Zero-point energy of ¹¹⁴Cd³²S from local energies

The ¹Σ⁺ state of ¹¹⁴Cd³²S, not rotating, is modelled in cm⁻¹ on the whole line by

H = −1.729 d²/dx² + V, V = 20230y² + 600y³ + 400y⁴, y = 1 − e⁻ˣ < 1.

Here x = 1.6(r − 2.26) for a bond length r in Å, and the reduced mass 24.965 u gives the kinetic coefficient K = 1.729. V was fitted to CCSD(T)/def2-TZVPP energies from 2.05 to 2.60 Å (rms error 2 cm⁻¹ about its unrounded minimum) and made to keep a single well outside that range; the rounded numbers define H.

Enclose the lowest eigenvalue E₀, and test the spectroscopic formulas for ¹¹⁴Cd³²S against it. All claims are about this model, not about experiment.

Bounds, including any figure marked "at least", are rounded outwards (lower ones down, upper ones up). Slacks and percentages come from the printed numbers.

Expanding, V = 20230(x² − 0.9703x³ + 0.5586x⁴ + …). Perturbation theory then gives levels Y₀₀ + ωₑ(v + ½) − ωₑxₑ(v + ½)², with ωₑ = 2√(1.729·20230) = 374.0463608, ωₑxₑ = 1.6036510 and Dunham's constant Y₀₀ = 0.0060773.

A Morse curve D(y − η)² has levels (2v + 1)√(KD)(1 − η) − K(v + ½)². With D = 20011 and η = −0.00012, V minus that curve is about −0.0002882 − 4.803y + 219y² + 600y³ + 400y⁴, which is at least −0.026 (lowest at y = 0.011). So

E₀ ≥ √(1.729·20011)·1.00012 − 1.729/4 − 0.026 ≥ 185.57.

For A = d/dx + W(y), H = K A†A + U with U = V − KW² + K(1 − y)dW/dy, so E₀ ≥ min U. A linear W repeats the Morse comparison. A term wy² in W would cancel the 600y³ at w ≈ 1.60, and keeps U bounded below for |w| < √(400/1.729) = 15.2. Take

W = −0.48517 + 108.17y + 1.604y²,
U ≈ 186.6189 − 0.0005571y − 3.45y² + 0.02082y³ + 395.6y⁴.

U has minima 186.6114 at y = −0.066 and 186.6114 at y = 0.066, so E₀ ≥ 186.611. That removes 98% of the Morse bound's slack. It is still 0.017 under the best upper bound below, 186.6282748. In an uncertified grid solution the discarded K⟨A†A⟩ accounts for under 10⁻⁵ cm⁻¹, and the rest is the mean of U above the bound.

From above, take φ = exp(−107.72x − 108.2e⁻ˣ). Integrating by parts, 216.4⟨yⁿ⁺¹⟩ = (0.96 − n)⟨yⁿ⟩ + n⟨yⁿ⁻¹⟩, so ⟨y⟩ = 0.004436, ⟨y²⟩ = 0.0046202521, ⟨y³⟩ = 1.8796×10⁻⁵ and ⟨y⁴⟩ = 6.3874×10⁻⁵. The kinetic energy is 1.729·107.72/2, and

E₀ ≤ ⟨H⟩ ≈ 93.123940 + 93.467700 + 0.011277 + 0.025550, at most 186.62847.

The local energy Hφ/φ ≈ 186.679 − 7.483y − 11.82y² + 600y³ + 400y⁴ has variance σ² = 0.21081. Also V ≥ 20000y², which puts E₁ above 553.9. Temple's inequality, E₀ ≥ ⟨H⟩ − σ²/(E₁ − ⟨H⟩), then lowers ⟨H⟩ by 0.21081/(553.9 − 186.62847) ≈ 0.000574, to E₀ ≥ 186.62789.

Now multiply φ by a polynomial F(y). Any positive ψ gives Barta's bound E₀ ≥ min Hψ/ψ, which is the factorization with W = −ψ′/ψ; a linear program chooses F for it. Temple's bound uses the F of lowest energy (Ritz's). Each slack is the distance below 186.6282748, relative to the anharmonic shift |E₀ − ωₑ/2| = 0.395.

degree ≤ | Barta | slack | Temple | slack | Ritz (upper) | time
0 | −33.53 | 55700% | 186.62789 | 0.097% | 186.62847 | 200 ms
2 | 185.96 | 169% | 186.62791 | 0.092% | 186.62846 | 400 ms
4 | 186.586 | 11% | 186.6282742 | 0.00015% | 186.6282749 | 500 ms
6 | 186.6269 | 0.35% | 186.6282747 | 2.5×10⁻⁵% | 186.6282748 | 700 ms
8 | 186.628247 | 0.0070% | 186.6282747 | 2.5×10⁻⁵% | 186.6282748 | 1.2 s

Barta's certificate for degree ≤ 6 is F = 1 + 0.005271y + 0.015255y² − 0.5217y³ − 0.662y⁴ − 0.458y⁵ + 0.622y⁶. Its local energy dips to 186.62708 at y = −0.135, 186.62700 at y = −0.011 and 186.62700 at y = 0.102, while φ has an rms width of 0.068 in y. Sturm's theorem shows that neither F nor (H − 186.6269)(Fφ)/φ has a root with y ≤ 1.

Barta's bound passes Temple's for φ alone at degree 8. For ¹¹⁴Cd³²S the best enclosure is 186.6282747 ≤ E₀ ≤ 186.6282748 cm⁻¹. Hence ωₑ/2 = 187.023 is too high by at least 0.39, ωₑ/2 − ωₑxₑ/4 = 186.62227 is too low by at least 0.0060 and ωₑ/2 − ωₑxₑ/4 + Y₀₀ = 186.6283450 is too high by at least 7.0×10⁻⁵.

Gaps and ratios use the printed bounds unless stated. Intermediate decimals and uncertified values are each rounded from full precision. The final lower bound is the table's at degree 6, and the worked certificates are lower rungs.